A particle in a convex octagon

The vertices are A(2, 0), B(7, 0), C(8, 1), D(8, 4), E(7, 7), F(2, 7), G(0, 3) and H(0, 1). Bound the lowest eigenvalue λ of the continuum −∇² with hard walls.

Bounds are rounded outwards (lower ones down, upper ones up), and mean energies are rounded up. Gaps and errors come from the printed bounds.

Each side has a linear function d that vanishes on it, and a point's distance from it is d/|∇d|.

side | function | length | value at (4, 3) | length/distance
AB | d₁ = y | 5 | 3 | 5/3
BC | d₂ = y + 7 − x | √2 | 6 | 1/3
CD | d₃ = 8 − x | 3 | 4 | 3/4
DE | d₄ = 28 − 3x − y | √10 | 13 | 10/13
EF | d₅ = 7 − y | 5 | 4 | 5/4
FG | d₆ = 2x + 3 − y | 2√5 | 8 | 5/4
GH | d₇ = x | 2 | 4 | 1/2
HA | d₈ = x + 2y − 2 | √5 | 8 | 5/8

The area is S = 49, the perimeter P = 26.2847, and the last column adds up to Q = 7.1442. As d₁ + d₅ = 7, the inradius is R ≤ 7/(1 + 1) ≤ 3.500. With j = 2.4048255… the first zero of J₀, the classical inequalities for convex regions give:

name | inequality | bound
Hersch | λ ≥ (π/2R)² | 0.2014
Makai | λ ≥ (πP/4S)² | 0.1774
Faber–Krahn | λ ≥ πj²/S | 0.3707
Pólya–Szegő | λ ≤ j²Q/2S | 0.4216
Pólya | λ ≤ (πP/2S)² | 0.7100

Next, |∇ψ|² = (∂yψ)² + (∂xψ)². The longest chords in these directions are 7×(0, 1) (between F and A) and 8×(1, 0) (between H and C). On a chord t×v, the squared derivative along v costs at least π²/t², so λ ≥ π²(1/49 + 1/64) ≥ 0.3556.

Barta's bound is the infimum of −∇²φ/φ for a positive φ. With φ = d₁^0.6 d₂^0.5 d₃^0.3 d₄^0.7 d₅^0.8 d₆^0.4 d₇^0.6 d₈^0.4 that ratio is

0.24/d₁² + 0.5/d₂² + 0.21/d₃² + 2.1/d₄² + 0.16/d₅² + 1.2/d₆² + 0.24/d₇² + 1.2/d₈² − 0.6/(d₁d₂) + 0.84/(d₁d₄) + 0.96/(d₁d₅) + 0.48/(d₁d₆) − 0.96/(d₁d₈) − 0.3/(d₂d₃) − 1.4/(d₂d₄) + 0.8/(d₂d₅) + 1.2/(d₂d₆) + 0.6/(d₂d₇) − 0.4/(d₂d₈) − 1.26/(d₃d₄) + 0.48/(d₃d₆) + 0.36/(d₃d₇) + 0.24/(d₃d₈) − 1.12/(d₄d₅) + 2.8/(d₄d₆) + 2.52/(d₄d₇) + 2.8/(d₄d₈) − 0.64/(d₅d₆) + 1.28/(d₅d₈) − 0.96/(d₆d₇) − 0.48/(d₇d₈).

Exact Bernstein coefficients on 13 triangles show it to be at least 0.293. At (4.7, 3.2), where d = (3.2, 5.5, 3.3, 10.7, 3.8, 9.2, 4.7, 9.1), it is 0.2942. This bound is below Faber–Krahn's.

Crouzeix–Raviart elements prove λ₂ ≥ 0.915, so Temple's bound is mean − variance/(0.915 − mean). The trial states are d₁d₂d₃d₄d₅d₆d₇d₈ times a polynomial. The mean energy and variance below belong to the polynomial that is best for Temple, and Rayleigh's upper bound has its own.

degree | terms | mean | variance | Temple | Rayleigh | gap/Rayleigh | time
0 | 1 | 0.4575 | 0.10634 | 0.2250 | 0.4575 | 51% | 6 ms
1 | 3 | 0.45575 | 0.10575 | 0.2254 | 0.4356 | 48% | 7 ms
2 | 6 | 0.4391 | 0.09572 | 0.2379 | 0.4061 | 41% | 8 ms
4 | 15 | 0.4469 | 0.07884 | 0.2784 | 0.3949 | 30% | 10 ms
6 | 28 | 0.4410 | 0.06704 | 0.2995 | 0.3915 | 23% | 20 ms
8 | 45 | 0.43593 | 0.05843 | 0.3139 | 0.39037 | 20% | 40 ms

Lehmann–Goerisch with 1131 quintic finite-element functions gives 0.3894683 ≤ λ ≤ 0.3894687. Measured from the latter, Temple's error at degree 8 is about 84 times Rayleigh's. At D, with 161.6°, ψ grows as r^1.11, but these polynomials as r².